Bounds on the charge gap of an acyclic C₁₁H₁₃ radical in the Hubbard model

The molecule is C₁₁H₁₃, with the SMILES [CH2]C(=C)C(=C)C=C(C=C)C=C. Its 11 carbons, numbered in that order, have one π orbital each, and the 10 bonds are 1–2–3, 4–5, 6–7–8–9, 10–11, 2–4, 4–6 and 7–10. The Hamiltonian is H = −t Σ hᵢⱼ + U Σ nᵢ↑nᵢ↓, where hᵢⱼ = Σσ (c†ᵢσ cⱼσ + h.c.) hops along a bond. Here t = 1 and U = 2, so energies are in units of t.

E(N) is the lowest energy of this finite lattice model with N π electrons and any spin. We bound Δ = E(12) + E(10) − 2E(11), the model's ionization energy less its electron affinity.

Bounds are rounded outwards (lower ones down, upper ones up). Differences and percentages come from the printed numbers.

The Hückel levels are ±2.1576, ±1.7919, ±1 (twice), ±0.3658 and 0, so 11 free electrons leave an open shell, with one in the orbital at 0. Atom by atom, the frontier orbital is (0.71, 0, −0.71, 0, 0, 0, 0, 0, 0, 0, 0) at 0. The graph is bipartite, so particle–hole symmetry gives E(12) = E(10) + 2.

energy | N = 10 | N = 11 | N = 12 | second difference
free electrons | −12.6306 | −12.6306 | −12.6306 | 0.0000
least interaction energy | 0 | 0 | 2 | 2
best determinant found (upper bounds) | −8.204 | −7.599 | −6.204 | 0.790
Lanczos vector (upper bounds) | −8.845 | −8.340 | −6.845 | 0.990

The Lanczos vectors have spins 0, 1/2 and 0. To prove Δ > 0, lower bounds on E(10) and E(12) must add up to more than 2×(−8.340) = −16.680. For each N we minimize ⟨H⟩ over moments for which ⟨A†B⟩ is a positive semidefinite matrix and ⟨A†(Σnᵢ − N)⟩ = 0, averaging over the four permutations of the atoms that preserve H, and verify the dual solution in interval arithmetic. For N = 11 every multiplet has a member with total Sᶻ = ½, so that is fixed too. Rung 0 draws A and B from 1, cᵢσ, nᵢ, nᵢ↑nᵢ↓, cᵢ↑cᵢ↓ and the spins Sᵢ, and each later rung adds a family, all together with adjoints, spin-rotated images and i ↔ j.

rung | added | most moments | seconds | E(10) ≥ | E(11) ≥ | E(12) ≥ | Δ ≥ | Δ ≤
0 | – | 269 | 0.3 | −12.631 | −12.631 | −10.631 | −6.582 | 9.572
1 | nᵢ↓cᵢ↑ on the 11 atoms | 362 | 0.4 | −9.569 | −8.793 | −7.569 | −0.458 | 1.896
2 | Sᶻᵢcⱼ↑ + S⁻ᵢcⱼ↓ on the 10 bonds | 656 | 1.3 | −9.219 | −8.511 | −7.219 | 0.242 | 1.332
3 | Sᶻᵢcₖ↑ + S⁻ᵢcₖ↓ on the 12 pairs i, k two bonds apart | 1213 | 4.9 | −9.079 | −8.419 | −7.079 | 0.522 | 1.148
4 | nᵢcⱼ↑ on the 10 bonds | 1780 | 16 | −9.050 | −8.411 | −7.050 | 0.580 | 1.132
5 | c†ᵢσ cⱼσ′ and cᵢσ cⱼσ′ on the 10 bonds | 2085 | 20 | −9.044 | −8.407 | −7.044 | 0.592 | 1.124
6 | c†ⱼ↓cᵢ↑cᵢ↓ on the 10 bonds | 2751 | 36 | −8.989 | −8.382 | −6.989 | 0.702 | 1.074

Rung 2 is the first to prove Δ > 0. By the last, 11 electrons are favoured over both 10 and 12 for every chemical potential between −8.340 + 8.989 = 0.649 and −6.989 + 8.340 = 1.351. The last brackets on the three energies are 0.144, 0.042 and 0.144 wide, which makes that on Δ 0.372 wide, or 38% of the trial states' |Δ|.

Rung 6 gives these bounds when it is told less about the sector.

rung 6 with | E(10) ≥ | E(11) ≥ | E(12) ≥ | Δ ≥ | Δ ≤
no condition on Sᶻ | −8.989 | −8.389 | −6.989 | 0.702 | 1.088
only ⟨Σnᵢ⟩ = N | −8.989 | −8.389 | −6.989 | 0.702 | 1.088

These are some of the last rung's uncertified moments, with the symmetry-averaged trial states' in brackets.

moment | N = 10 | N = 11 | N = 12
⟨n₁⟩ | 0.851 (0.982) | 1.000 (1.000) | 1.149 (1.018)
⟨n₂⟩ | 0.919 (0.991) | 1.000 (1.000) | 1.081 (1.009)
⟨n₄⟩ | 0.929 (0.909) | 1.000 (1.000) | 1.071 (1.091)
⟨n₅⟩ | 0.890 (0.877) | 1.000 (1.000) | 1.110 (1.123)
⟨n₆⟩ | 0.900 (0.831) | 1.000 (1.000) | 1.100 (1.169)
⟨n₇⟩ | 0.895 (0.829) | 1.000 (1.000) | 1.105 (1.171)
⟨n₈⟩ | 0.955 (0.929) | 1.000 (1.000) | 1.045 (1.071)
Σ⟨nᵢ↑nᵢ↓⟩ | 1.292 (1.318) | 1.649 (1.685) | 2.292 (2.318)

For other values of U rung 5 gives:

U | E(10) | E(11) | E(12) | Δ ≥ | trial Δ | Δ ≤
1 | [−10.533, −10.496] | [−10.270, −10.248] | [−9.533, −9.496] | 0.430 | 0.504 | 0.548
4 | [−7.122, −6.804] | [−5.859, −5.729] | [−3.122, −2.804] | 1.214 | 1.850 | 2.110
8 | [−5.264, −4.855] | [−3.395, −3.288] | [2.736, 3.145] | 4.048 | 4.866 | 5.080
16 | [−3.961, −3.565] | [−1.762, −1.714] | [12.039, 12.435] | 11.506 | 12.298 | 12.394